Temple's inequality for a lattice exciton on a star with four arms

The bonds ⟨ij⟩ are 1–2, 1–3, 1–4, 1–5. An electron hops with amplitude −t and a hole with −t′. They have energy U on the same site and V on bonded sites. Enclose the lowest eigenvalue E₀ for
  (a) t = 1; t′ = 3; U = −4; V = 0
  (b) t = 3; t′ = 4; U = −6; V = 0
  (c) t = 3; t′ = 3; U = −2; V = 0

Bounds on energies and overlaps are rounded outwards (lower ones down, upper ones up). Percentages come from the rounded numbers as printed.

(a) Let ψ depend on the particles' sites, in the order named. No off-diagonal element is positive, so by Perron–Frobenius some ground state is nonnegative and has every symmetry. Up to the site permutations (2 3 4 5) and (2 3), the amplitudes (with their weights) are ψ₁ on [1,1] (1), ψ₂ on [1,2] (4), ψ₃ on [2,1] (4), ψ₄ on [2,2] (4), ψ₅ on [2,3] (12). The weight w counts the configurations that share an amplitude. H is symmetric for the squared norm Σ wψ², and ⟨H⟩ = Σ wψ(Hψ)/Σ wψ². On the amplitudes, H acts as
  (Hψ)₁ = −4ψ₁ − 12ψ₂ − 4ψ₃
  (Hψ)₂ = −3ψ₁ − ψ₄ − 3ψ₅
  (Hψ)₃ = −ψ₁ − 3ψ₄ − 9ψ₅
  (Hψ)₄ = −ψ₂ − 3ψ₃ − 4ψ₄
  (Hψ)₅ = −ψ₂ − 3ψ₃

Delete row and column 1. What is left maps (1, 2, 2, 1) to (−5, −15, −15, −7), so none of its levels is below the smallest entry-by-entry ratio of the second vector to the first (Barta). By interlacing, the second level of these equations is at least β = −15/2. Then ⟨(H − E₀)(H − β)⟩ ≥ 0 gives E₀ ≥ ⟨H⟩ − σ²/(β − ⟨H⟩), for a state of variance σ² with ⟨H⟩ < β (Temple), while E₀ ≤ ⟨H⟩.

ψ = (3, 1, 1, 1, 0) has Hψ = (−28, −10, −6, −8, −4), and
  ⟨ψ|ψ⟩ = 9 + 4 + 4 + 4 = 21
  ⟨ψ|Hψ⟩ = −84 − 40 − 24 − 32 = −180
  ⟨Hψ|Hψ⟩ = 784 + 400 + 144 + 256 + 192 = 1776
So ⟨H⟩ = −180/21 = −60/7 ≤ −8.5714 and σ² = 1776/21 − (180/21)² ≈ 11.1020. In terms of the three sums, Temple's bound is (β⟨ψ|Hψ⟩ − ⟨Hψ|Hψ⟩)/(β⟨ψ|ψ⟩ − ⟨ψ|Hψ⟩), so E₀ ≥ [−(15/2)·(−180) − 1776]/[−(15/2)·21 + 180] = −284/15 ≥ −18.9334.

ψ = (16, 6, 5, 4, 2) has Hψ = (−156, −58, −46, −37, −21), and
  ⟨ψ|ψ⟩ = 256 + 144 + 100 + 64 + 48 = 612
  ⟨ψ|Hψ⟩ = −2496 − 1392 − 920 − 592 − 504 = −5904
  ⟨Hψ|Hψ⟩ = 24336 + 13456 + 8464 + 5476 + 5292 = 57024
So ⟨H⟩ = −5904/612 = −164/17 ≤ −9.6470 and σ² = 57024/612 − (5904/612)² ≈ 0.1107. Then E₀ ≥ [−(15/2)·(−5904) − 57024]/[−(15/2)·612 + 5904] = −708/73 ≥ −9.6987. This state's squared overlap with the ground state is at least (β − ⟨H⟩)/(β − E₀) (Eckart), and so by the lower bound at least 0.976.

Hence −9.6987 ≤ E₀ ≤ −9.6470, a gap of 0.92% of the trial energy's depth below the best unsymmetrized configuration (at −4). Numerically (uncertified) E₀ ≈ −9.6591, so the lower bound has 77% of the slack.

(b) Now
  (Hψ)₁ = −6ψ₁ − 16ψ₂ − 12ψ₃
  (Hψ)₂ = −4ψ₁ − 3ψ₄ − 9ψ₅
  (Hψ)₃ = −3ψ₁ − 4ψ₄ − 12ψ₅
  (Hψ)₄ = −3ψ₂ − 4ψ₃ − 6ψ₄
  (Hψ)₅ = −3ψ₂ − 4ψ₃

Delete row and column 1. What is left maps (4, 5, 5, 3) to (−42, −56, −62, −32), so β = −62/5.

ψ = (4, 2, 1, 1, 1) has Hψ = (−68, −28, −28, −16, −10), and
  ⟨ψ|ψ⟩ = 16 + 16 + 4 + 4 + 12 = 52
  ⟨ψ|Hψ⟩ = −272 − 224 − 112 − 64 − 120 = −792
  ⟨Hψ|Hψ⟩ = 4624 + 3136 + 3136 + 1024 + 1200 = 13120
So ⟨H⟩ = −792/52 = −198/13 ≤ −15.2307 and σ² = 13120/52 − (792/52)² ≈ 20.3314. Then E₀ ≥ [−(62/5)·(−792) − 13120]/[−(62/5)·52 + 792] = −1031/46 ≥ −22.4131.

ψ = (14, 5, 5, 3, 2) has Hψ = (−224, −83, −78, −53, −35), and
  ⟨ψ|ψ⟩ = 196 + 100 + 100 + 36 + 48 = 480
  ⟨ψ|Hψ⟩ = −3136 − 1660 − 1560 − 636 − 840 = −7832
  ⟨Hψ|Hψ⟩ = 50176 + 27556 + 24336 + 11236 + 14700 = 128004
So ⟨H⟩ = −7832/480 = −979/60 ≤ −16.3166 and σ² = 128004/480 − (7832/480)² ≈ 0.4414. Then E₀ ≥ [−(62/5)·(−7832) − 128004]/[−(62/5)·480 + 7832] ≥ −16.4294. This state's squared overlap with the ground state is at least 0.972.

Hence −16.4294 ≤ E₀ ≤ −16.3166, a gap of 1.1% of the trial energy's depth below the best unsymmetrized configuration (at −6). Numerically E₀ ≈ −16.3458, so the lower bound has 74% of the slack.

(c) Now
  (Hψ)₁ = −2ψ₁ − 12ψ₂ − 12ψ₃
  (Hψ)₂ = −3ψ₁ − 3ψ₄ − 9ψ₅
  (Hψ)₃ = −3ψ₁ − 3ψ₄ − 9ψ₅
  (Hψ)₄ = −3ψ₂ − 3ψ₃ − 2ψ₄
  (Hψ)₅ = −3ψ₂ − 3ψ₃

Delete row and column 1. What is left maps (3, 3, 3, 2) to (−27, −27, −24, −18), so β = −9.

ψ = (4, 2, 2, 1, 1) has Hψ = (−56, −24, −24, −14, −12), and
  ⟨ψ|ψ⟩ = 16 + 16 + 16 + 4 + 12 = 64
  ⟨ψ|Hψ⟩ = −224 − 192 − 192 − 56 − 144 = −808
  ⟨Hψ|Hψ⟩ = 3136 + 2304 + 2304 + 784 + 1728 = 10256
So ⟨H⟩ = −808/64 = −101/8 = −12.625 and σ² = 10256/64 − (808/64)² ≈ 0.8594. Then E₀ ≥ [−9·(−808) − 10256]/[−9·64 + 808] = −373/29 ≥ −12.8621.

ψ = (9, 4, 4, 2, 2) has Hψ = (−114, −51, −51, −28, −24), and
  ⟨ψ|ψ⟩ = 81 + 64 + 64 + 16 + 48 = 273
  ⟨ψ|Hψ⟩ = −1026 − 816 − 816 − 224 − 576 = −3458
  ⟨Hψ|Hψ⟩ = 12996 + 10404 + 10404 + 3136 + 6912 = 43852
So ⟨H⟩ = −3458/273 = −38/3 ≤ −12.6666 and σ² = 43852/273 − (3458/273)² ≈ 0.1856. Then E₀ ≥ [−9·(−3458) − 43852]/[−9·273 + 3458] ≥ −12.7173. This state's squared overlap with the ground state is at least 0.986.

Hence −12.7173 ≤ E₀ ≤ −12.6666, a gap of 0.48% of the trial energy's depth below the best unsymmetrized configuration (at −2). Numerically E₀ ≈ −12.6827, so the lower bound has 68% of the slack.